Density-matrix conditions for a nine-site piece of the triangular lattice in the extended Hubbard model

The sites, with one orbital each, lie on a triangular grid:

   1
 2   3   4   5
   6       7
 8   9

The 12 nearest-neighbour bonds are 1–2–3–4–5, 8–9, 1–3, 2–6, 3–6, 4–7, 5–7, 6–8 and 6–9. The Hamiltonian is H = −t Σ hᵢⱼ + U Σ nᵢ↑nᵢ↓ + V Σ (nᵢ − 1)(nⱼ − 1), where hᵢⱼ = Σσ (c†ᵢσ cⱼσ + h.c.) hops along a bond. Here t = −1, U = 3 and V = 1.5 on the bonds, so energies are in units of |t|.

We bound E₀, the lowest energy of this finite lattice model with seven electrons and any spin, by minimizing ⟨H⟩ under conditions that every two-electron density matrix obeys. The dual solutions are verified in interval arithmetic.

Bounds are rounded outwards (lower ones down, upper ones up, after a tiny safety margin that can shift even round values). Gaps, gains and their percentages come from the printed numbers.

The one-electron levels are −2.025, −1.501, −1 (twice), −0.578, −0.383, 1.471, 2.045 and 2.970, so seven free electrons leave an open shell, with three in the two orbitals at −1. The best determinant found, with Sᶻ = 3/2, gives E₀ ≤ −8.196 and a Lanczos vector of spin 1/2 over 10,584 determinants gives E₀ ≤ −8.469, a correlation energy of 0.273.

Averaged over spin rotations and the four permutations of the sites that preserve H, the one- and two-electron density matrices have 840 distinct entries, which fix ⟨H⟩ and are tied by ⟨Σnᵢ⟩ = 7 and ⟨c†c(Σnᵢ − 7)⟩ = 0. Condition D asks for ⟨A†A⟩ ≥ 0 for every combination A of products cc, which gives blocks of 45 singlet and 36 triplet pairs. Alone, it lets all 21 electron pairs take the ground state of two electrons with the one-body terms divided by 6, after the products of charges are expanded. That energy is at least −2.0352 for a singlet and −2.0344 for a triplet, so E₀ ≥ 18 + 21×(−2.0352) = −24.7392. This puts 3.69 electrons in one orbital.

Q does the same for c†c†, and G for c†c less a constant, with 81 charge and 81 spin operators. T1 and T2 ask for ⟨A†A + AA†⟩ ≥ 0 with A made of ccc or of c†cc, in which three-electron terms cancel; T2 has 729 spin-½ and 324 spin-3/2 operators. Symmetry splits the blocks further.

conditions | largest block | seconds | E₀ ≥ | gap/correlation energy
DQ | 30 | 0.4 | −15.289 | 2498%
DG | 51 | 0.7 | −8.839 | 136%
DQG | 51 | 0.7 | −8.754 | 104%
DQG + T1 | 126 | 2.4 | −8.664 | 71%
DQG + T2 terms within a bond | 61 | 0.8 | −8.754 | 104%
DQG + T2 terms on any two sites | 139 | 1.3 | −8.747 | 102%
DQG + T1 + T2 | 385 | 26 | −8.579 | 40%
DQG at Sᶻ = ½, without the spin average | 101 | 11 | −8.737 | 98%

The optima found violate the missing conditions by these lowest eigenvalues, for A with a unit vector of coefficients over distinct products of spin orbitals.

optimum | Q (singlet, triplet) | G (charge, spin) | T1 (spin ½, 3/2) | T2 (spin ½, 3/2)
D | −2.5, −2.5 | −8.7, −9.2 | −2.5, −2.5 | −9.2, −9.2
DQ | imposed | −2.1, −0.51 | −0.50, −0.49 | −2.1, −1.1
DG | −0.12, −0.030 | imposed | −0.13, −0.038 | −0.17, −0.039
DQG | imposed | imposed | −0.052, −0.012 | −0.092, −0.038
DQG + T1 | imposed | imposed | imposed | −0.022, −0.017

A most violated T2 operator at the DQG optimum has 1%, 52% and 47% of its weight on one, two and three sites. Of the 0.175 that T1 and T2 gain together, T1 alone brings 51% and T2 within bonds 0%. Taking one block out of DQG lowers its unrounded bound by 6.469 for G's charge block, 0.134 for D's singlets, 0.112 for G's spin block, 0.059 for Q's singlets, 0.049 for D's triplets and 0.021 for Q's triplets. Some of the uncertified optimal moments compare with the symmetry-averaged trial state's as follows.

moment | DQ | DQG | all five | trial state
⟨n₁⟩ | 0.918 | 0.639 | 0.696 | 0.816
⟨n₂⟩ | 0.930 | 0.802 | 0.745 | 0.683
⟨n₃⟩ | 0.950 | 0.866 | 0.823 | 0.709
⟨n₄⟩ | 0.812 | 0.838 | 0.877 | 0.968
⟨n₅⟩ | 0.608 | 0.726 | 0.704 | 0.633
⟨n₁↑n₁↓⟩ | 0.000 | 0.020 | 0.029 | 0.042
⟨n₂↑n₂↓⟩ | 0.000 | 0.070 | 0.074 | 0.080
⟨n₃↑n₃↓⟩ | 0.009 | 0.148 | 0.130 | 0.082
⟨n₄↑n₄↓⟩ | 0.007 | 0.136 | 0.151 | 0.189
⟨n₅↑n₅↓⟩ | 0.00008 | 0.024 | 0.029 | 0.014
⟨h₁₂⟩ | −0.146 | −0.863 | −0.843 | −0.963
⟨h₁₃⟩ | −0.124 | −0.573 | −0.580 | −0.504
⟨h₂₃⟩ | −0.116 | −0.394 | −0.332 | −0.183
⟨h₂₆⟩ | −0.174 | −0.953 | −0.984 | −1.014
⟨h₃₄⟩ | −0.220 | −1.271 | −1.292 | −1.400
⟨S₁·S₂⟩ | 0.000 | −0.098 | −0.087 | −0.099
⟨S₁·S₃⟩ | −0.001 | −0.026 | −0.037 | −0.013
⟨S₂·S₃⟩ | −0.001 | 0.026 | 0.021 | 0.033
⟨S₂·S₆⟩ | −0.001 | −0.171 | −0.144 | −0.107
natural occupation 3 | 1.000 | 1.155 | 1.127 | 1.000
natural occupation 4 | 1.000 | 1.079 | 1.041 | 1.000
natural occupation 5 | 1.000 | 0.697 | 0.780 | 0.993

As the electron number N varies, the first three rungs give these lower bounds.

N | best determinant | trial spin | E₀ ≤ | DQ | DG | DQG | last gap/correlation energy
3 | 0.340 | 1/2 | 0.194 | −0.072 | 0.139 | 0.174 | 14%
4 | −2.958 | 0 | −3.219 | −4.839 | −3.251 | −3.248 | 11%
5 | −5.281 | 1/2 | −5.570 | −9.067 | −5.648 | −5.646 | 26%
6 | −7.276 | 1 | −7.605 | −13.269 | −7.694 | −7.690 | 26%
7 | −8.196 | 1/2 | −8.469 | −15.289 | −8.839 | −8.754 | 104%
8 | −8.283 | 0 | −8.780 | −16.747 | −9.149 | −9.023 | 49%
9 | −7.733 | 1/2 | −8.254 | −18.001 | −8.672 | −8.548 | 56%